Temple and Lehmann bounds for a sum of two powers in the p wave

In the continuum in three dimensions, H = −∇² + V(r) (ħ = 1, mass ½), with V(r) = r^(3/2) − 15/r. Bound the lowest level E with ℓ = 1, using N-term polynomials in r times r² e^(−4r) or in r² times r² e^(−2.5r²) as reduced radial functions. Errors are relative to the kinetic energy.

Bounds are rounded outwards (lower ones down, upper ones up). Errors and the gap come from the printed numbers; errors marked "under" are worst cases, rounded up.

Temple's bound, E ≥ ⟨H⟩ − σ²/(ρ − ⟨H⟩) with σ² = ⟨H²⟩ − ⟨H⟩², follows from (H − E)(H − ρ) ≥ 0. It needs a ρ above ⟨H⟩ and no higher than the rest of this sector's spectrum. Interval arithmetic shows V ≥ 2.789 − 16.8/r. That Coulomb potential, a constant plus −b/r with b = 16.8, adds −b²/(2n + 4)² to that constant for n nodes. It therefore has its second level at 2.789 − (16.8/6)² ≈ −5.051, so take ρ = −5.051. For reference, node counting gives −13.4946729 < E < −13.4946728, with a kinetic energy near 14.9. The tables give the N-term Ritz upper bound, that state's variance and Temple bound, and Lehmann's lower bound. Brackets give errors from the middle of the node count's interval.

For u = r² e^(−4r), Hu/u = 1/r − 16 + r^(3/2). ⟨1/r⟩ = 2 and ⟨r^(3/2)⟩ = 3465√2 √π/16384 ≈ 0.530119, so ⟨H⟩ ≈ −13.46988. The square is 1/r² − 32/r + 256 + 2√r − 32r^(3/2) + r³, so ⟨H²⟩ ≈ 5.3333 − 64.0000 + 256.0000 + 1.5422 − 16.9638 + 0.4102 ≈ 182.3219 and σ² ≈ 0.8842. Temple subtracts 0.8842/8.419 ≈ 0.1050.
With u normalized and ru added, the matrices of 1, H and H² are S ≈ [[1, 0.625], [0.625, 0.46875]], H ≈ [[−13.4699, −8.56928], [−8.56928, −5.4712]] and G ≈ [[182.322, 113.511], [113.511, 81.3851]]. From the unrounded entries, Ritz's equation is λ² + 13.742173λ + 3.3774223 ≈ 0. Lehmann's bound, the best Temple bound in the span, is the root below ρ of det(G − ρH − λ(H − ρS)), here λ² − 14.849594λ − 382.53211 ≈ 0.
N | Ritz | its σ² | its Temple bound | Lehmann
1 | −13.469 (0.17%) | 0.884 | −13.575 (0.54%) | −13.575 (0.54%)
2 | −13.4918 (0.019%) | 0.0889 | −13.5024 (0.052%) | −13.49553 (0.0058%)
3 | −13.494604 (0.00046%) | 0.00602 | −13.49532 (0.0043%) | −13.49481 (0.00092%)
4 | −13.4946688 (0.000027%) | 0.000260 | −13.494700 (0.00018%) | −13.4946801 (0.000049%)
6 | −13.494672845 (under 4×10⁻⁷%) | 2.46×10⁻⁷ | −13.49467288 (under 6×10⁻⁷%) | −13.49467287 (under 5×10⁻⁷%)
At N = 6 (70 ms), the Ritz state's innermost 1% of probability carries 38% of σ², and its outermost 1% carries 32%.

For u = r² e^(−2.5r²), Hu/u = −15/r + 25 + r^(3/2) − 25r². ⟨1/r⟩ = 4√5/(3√π) ≈ 1.68209, ⟨r^(3/2)⟩ ≈ 0.573522 and ⟨r²⟩ = 1/2 = 0.5, so ⟨H⟩ ≈ −12.1578. The square is 225/r² − 750/r + 625 − 30√r + 750r + 50r^(3/2) − 1250r² + r³ − 50r^(7/2) + 625r⁴, so ⟨H²⟩ ≈ 750.00 − 1261.57 + 625.00 − 24.27 + 504.63 + 28.68 − 625.00 + 0.40 − 18.64 + 218.75 ≈ 197.98 and σ² ≈ 50.17. Temple subtracts 50.17/7.107 ≈ 7.059.
Adding r²u gives S ≈ [[1, 0.5], [0.5, 0.35]], H ≈ [[−12.1578, −5.96974], [−5.96974, −2.86365]] and G ≈ [[197.977, 86.9763], [86.9763, 47.8744]]. From the unrounded entries, Ritz's equation is λ² + 11.4914λ − 8.22146 ≈ 0. Lehmann's is λ² + 1.06371λ − 327.322 ≈ 0.
N | Ritz | its σ² | its Temple bound | Lehmann
1 | −12.1 (9.4%) | 50.2 | −19.3 (39%) | −19.3 (39%)
2 | −12.1 (9.4%) | 51.9 | −19.5 (40%) | −18.7 (35%)
3 | −12.97 (3.5%) | 39.6 | −18.0 (30%) | −16.1 (17%)
4 | −13.03 (3.1%) | 39.9 | −18.1 (31%) | −16.0 (17%)
6 | −13.26 (1.6%) | 33.1 | −17.3 (26%) | −15.2 (11%)
8 | −13.35 (0.97%) | 27.9 | −16.8 (22%) | −14.8 (8.8%)
At N = 8 (90 ms), the Ritz state's innermost 1% of probability carries 71% of σ², and its outermost 1% carries 2%.

With ρ = −5.051, the tables give at best −13.49467287 ≤ E ≤ −13.494672845, a gap of 1.7×10⁻⁷%.